Gap of the AKLT model on a decorated dice lattice

Put a spin 3/2 on each vertex of degree 3 and a spin 3 on each vertex of degree 6 of the dice lattice (the hubs), and 3 spins 1 along each edge. H sums, over neighbouring pairs, the projector on their highest total spin. Its unique ground state Ω has one spin-½ singlet on each bond. Bound the gap Δ on all large tori.

All bounds and ranges are rounded outwards (lower limits down, upper ones up). The percentage width comes from the printed bounds.

A star is a hub with ℓ sites on each leg. Its zero-energy states are labelled by a free spin ½ at the end of each leg. Their Gram matrix is the hub's symmetrizer, with each site multiplying its leg's σᶻ by −1/3 and σˣ, σʸ by −1/3. Normalized to mean 1, it has the eigenvalues
degree 3, ℓ = 1: 8/9 (×4), 10/9 (×4)
degree 3, ℓ = 2: 80/81 (×4), 82/81 (×4)
degree 6, ℓ = 1: 512/729 (×5), 1792/2187 (×27), 3968/3645 (×25), 8128/5103 (×7)
degree 6, ℓ = 2: 0.9634 (×5), 0.9795 (×27), 1.012 (×25), 1.062 (×7)

Neighbouring stars share 2ℓ − 3 sites. Let δ be the cosine of the least nonzero angle between their zero-energy spaces, which such Gram matrices determine. The projectors P on the stars' excited states obey {P,P′} ≥ −δ(tP + P′/t) for any t > 0, and other pairs commute. So ΣP has a gap of at least 1 − (3√2)δ:
ℓ | shared sites b | (1/3)ᵇ, for comparison | δ ≤ | 1 − (3√2)δ ≥ | seconds, including any work on the star's gap below
2 | 1 | 0.333 | 0.358 | −0.519 | 0.5
3 | 3 | 0.0370 | 0.0392 | 0.833 | 4

The star with ℓ = 1 can be diagonalized. Its lowest sectors:
degree | Sᶻ | states | zero modes | next level ≥
3 | 1/2 | 22 | 3 | 0.2834
3 | 3/2 | 17 | 1 | 0.2834
3 | 5/2 | 10 | 0 | 0.2834
3 | 7/2 | 4 | 0 | 1.1999
6 | 0 | 673 | 20 | 0.0664
6 | 1 | 644 | 15 | 0.0664
6 | 2 | 560 | 6 | 0.0664
6 | 3 | 435 | 1 | 0.0664
6 | 4 | 294 | 0 | 0.0664
6 | 5 | 168 | 0 | 0.3641
Longer legs are glued on one at a time, each sharing one site with the star. Parts with gaps e and e′, whose zero-energy spaces meet at cosine d, have a joint gap of at least [e + e′ − √((e − e′)² + 4ee′d²)]/2. A star's terms add up to at least eP, and no bond lies in more than two stars, so H ≥ (e/2)ΣP.
For ℓ = 3, a leg has e′ ≥ 0.4999. At degree 3 the steps have d ≤ 0.454, 0.429, 0.387 and leave e ≥ 0.189, 0.14, 0.112. At degree 6 the steps have d ≤ 0.509, 0.495, 0.478, 0.457, 0.432, 0.393 and leave e ≥ 0.0473, 0.0348, 0.0264, 0.0206, 0.0166, 0.0139. So Δ ≥ 0.0139 × 0.833/2 ≥ 0.00578.

Upper bound. Act on Ω with Σ(−1)ⁱuᵢOᵢ over the spins 1 of one edge, which by symmetry gives a state orthogonal to it. On that edge and its two hubs, Ω is an unknown mixture within 18 zero-energy states, so the trial energy lies between the extreme eigenvalues of a problem of that size. Where O = Sᶻ and S⁺ share a u, only the better is listed:
O | u | trial energy
Sᶻ | 1, 1, 1 | 0.359 to 0.513
Sᶻ | 4, 0, 5 | 0.294 to 0.499

So the model is gapped, with 0.00578 ≤ Δ ≤ 0.499, a width of 99% of the upper bound.